The Hartree–Fock weight in 2-chloroaniline, from energy moments

2-Chloroaniline, C₆H₆ClN, is the planar ring C(NH₂)–C(Cl)–CH–CH–CH–CH, numbered 1 to 6 in that order, with N7 on C1 and Cl8 on C2. The ring atoms lie on a circle in the yz plane, with z pointing from its centre to C1 and numbers increasing from +z towards +y, and outside bonds are radial (120° angles within substituents). It has C1–C2 = 1.41, C2–C3 = 1.39, C3–C4 = 1.40, C4–C5 = 1.40, C5–C6 = 1.39, C6–C1 = 1.41, C1–N7 = 1.37, C2–Cl8 = 1.75, N–H = 1.01 and C–H = 1.09 Å. Ĥ is the Coulomb Hamiltonian of 10 π electrons (56 more are frozen) in 8 orbitals: π₁² π₂² π₃² π₄² π₅² of Hartree–Fock (RHF) in cc-pVDZ, and the 3 virtual π combinations closest to the STO-3G space. Its rounded integrals define a finite-basis problem, not the continuum one. Energies are in mEh, with totals counted from E(RHF) = −744.674 Eh. The Fock levels are π₁ −560 (23% on C1), π₂ −477 (61% on Cl8), π₃ −447 (29% on N7), π₄ −337 (26% on C6), π₅ −288 (27% on C4), π₆ 229 (28% on C5), π₇ 249 (36% on C1) and π₈ 460. Percentages are uncertified weights of orbitals on atoms and, below, of vectors in excitations i → a of the RHF determinant (only the largest are listed).

ψ is the lowest of 1176 ¹A′ states (in Cs), with energy E₀. Bound w = |⟨Φ|ψ⟩|², for the RHF determinant Φ, from its Lanczos coefficients a_k (diagonal) and b_k, which encode its energy moments, and a sharp floor under the second level. Bounds are rounded outwards. Widths are taken from the printed bounds; other table entries, intermediate steps and diagnostics use unrounded values.

As exceptions, (V/D)², the share of the variance and the share of the slack come from the printed numbers.

The second ¹A′ level (49% π₅ → π₆), rounded down, is β = 172. A verified Cholesky factorization of Ĥ − β plus a rank-one term proves that only ψ lies below it (this step needs the whole matrix, and is not timed below). So w is Φ's whole weight below 172. These are the heaviest excitations in ψ, each with the norm V and mean energy D of its part of ĤΦ, and the first-order weight (V/D)² (all uncertified):
excitation | coupling V | energy D | (V/D)² | weight in ψ
π₄ π₅ → π₆ π₇ | 82 | 740 | 0.012 | 0.017
π₄² → π₆² | 72 | 675 | 0.011 | 0.013
π₅² → π₇² | 65 | 650 | 0.010 | 0.011
π₃ π₄ → π₆ π₈ | 55 | 1144 | 0.0023 | 0.0053
π₁ π₄ → π₆ π₈ | 53 | 1242 | 0.0018 | 0.0044

Their V² make up 43% of the variance, b₁² = 226.31². With a₁ = 0, Cantelli's inequality gives w ≥ 172²/(172² + 226.31²) ≈ 0.366. Next, a₂ = 882.31, so the Ritz values are 441.155 ∓ √(441.155² + 226.31²) = −54.66 and 936.97. As E₀ is below the first, averaging (Ĥ − 936.97)² in Φ gives w ≤ (226.31² + 936.97²)/991.63² ≈ 0.945 (Gauss). For the other side, the pivots of the Lanczos matrix minus β start from d₁ = −172, with d₂ = 882.31 − 172 + 226.31²/172 = 1008.1. Closing the chain with a* = β + b₂²/d₂ = 172 + 400.04²/1008.1 = 330.7 makes β an eigenvalue, with the levels −87.3, 172 and 1128.4 (Gauss–Radau) and the lowest eigenvector (1, −0.3857, 0.3691). No spectrum with these moments has less weight below β (Chebyshev–Markov–Stieltjes), so w ≥ 1/(1 + 0.3857² + 0.3691²) ≈ 0.778.

Repeating this for 9 steps (9 ms to find a_k and b_k), the lowest levels also enclose E₀ (Lehmann, Ritz). The last column uses the uncertified w = 0.91248:
k | a_k | b_k | d_k | a* | E₀ ≥ | E₀ ≤ | w ≥ | w ≤ | width/(1 − w)
1 | 0 | 226 | −172 | −126 | −297.8 | 0 | 0.366 | 1 | 7.2
2 | 882 | 400 | 1008 | 331 | −87.3 | −54.6 | 0.778 | 0.945 | 1.9
3 | 1251 | 638 | 920 | 614 | −70.0 | −62.2 | 0.869 | 0.924 | 0.63
4 | 1762 | 689 | 1148 | 585 | −65.8 | −64.0 | 0.900 | 0.916 | 0.18
5 | 1793 | 743 | 1207 | 629 | −64.81 | −64.40 | 0.9093 | 0.9135 | 0.048
6 | 2193 | 1008 | 1564 | 822 | −64.59 | −64.47 | 0.9116 | 0.9129 | 0.015
7 | 2104 | 1185 | 1282 | 1268 | −64.543 | −64.500 | 0.91216 | 0.91270 | 0.0062
8 | 2482 | 1171 | 1214 | 1300 | −64.530 | −64.511 | 0.91232 | 0.91258 | 0.0030
9 | 2737 | 1219 | 1437 | 1206 | −64.5236 | −64.5167 | 0.91240 | 0.91252 | 0.0014

At k = 3, 79% of the slack is in the lower bound, whose spectrum puts 0.078 at 172. The true second level has 1.8×10⁻⁷, and the heaviest excited levels have 0.0092 at 455 (27% π₂ → π₇), 0.025 at 478 (26% π₂ → π₇) and 0.0049 at 516 (24% π₁ → π₇), uncertified. Lowering β to 54 or −17 would leave w ≥ 0.762 or 0.402. Knowing E₀ = −64.52 would give Eckart's w ≥ 172/236.52 ≈ 0.727, and Gordon's w ≤ 1/(1 + (64.52/226.31)²) ≈ 0.925, and then [0.888, 0.915] at k = 2, [0.9068, 0.9131] at k = 3 and [0.9112, 0.9127] at k = 4.